Delsarte–Yudin bounds for 13 pure states on ℂP³ with the frame potential (1 − r²)⁵

N = 13 pure states of a system with 4 levels act as classical particles. Unit vectors x and y have the distance r = √(1 − |⟨x,y⟩|²). The energy E sums (1 − r²)⁵ over all 78 pairs, and E₀ is its minimum.

Bounds are rounded outwards (lower ones down, upper ones up). Gaps come from the printed bounds.

With t = |⟨x,y⟩|², a pair has f(t) = t⁵. The zonal polynomials of ℂP³ are P₁ = (4t − 1)/3, P₂ = (15t² − 10t + 1)/6, P₃ = (56t³ − 63t² + 18t − 1)/10, P₄ = (210t⁴ − 336t³ + 168t² − 28t + 1)/15, … By the addition theorem, each structure factor S_k = 1 + (2/13) Σ_pairs P_k(t) is a sum of squares. For h = Σ c_k P_k,
E = 84.5 c₀ − 6.5 h(1) + Σ_pairs (f − h) + 6.5 Σ_(k≥1) c_k S_k,
so E₀ ≥ 84.5 c₀ − 6.5 h(1) if h ≤ f and c₁, c₂, … ≥ 0.

Where should h touch f? The uniform moments are ⟨t^j⟩ = 1/4, 1/10, … If S₁ to S_m vanished, a particle's 12 partners would have Σ t^j = 13⟨t^j⟩ − 1 = 9/4, 3/10, … up to j = m. Rule m, the Gauss or Radau quadrature for these sums, puts w partners at each root t of a polynomial. As f's derivatives are nonnegative, its Hermite interpolant there is an h ≤ f. Each has c_k ≥ 0, and proves E₀ ≥ 6.5 Σ w f. The last column is the rule's own 1 + Σ w P_(m+1)(t), which no real configuration can make negative. All entries are calculated from the unrounded t and w.
m | polynomial | t (w) | f(t) | lower bound | S_(m+1)
1 | 16t − 3 | 3/16 (12) | 0.0002317 | 0.0180759429 | 0.30
At m = 2 the rule needs w = −4.9 at t = 0. Rule 1 has S₃ = 1.6, S₄ = 0.76, S₅ = 0.94, S₆ = 1.2, S₇ = 0.89, and nothing negative up to k = 12, so by duality those degrees add nothing.

The best of 1000 numerical descents has, numerically, the same distances around every particle. Its pairs lie at t = 3/16 (×78), where f = 0.0002317. Its verified energy gives 0.0180759429 ≤ E₀ ≤ 0.0180759430. Relative to the upper bound, the gap is under 10⁻⁵% at degree 1.

This configuration is thus optimal to the accuracy shown. Numerically it has S₁ = 0, S₂ = 0.305, S₃ = 1.64.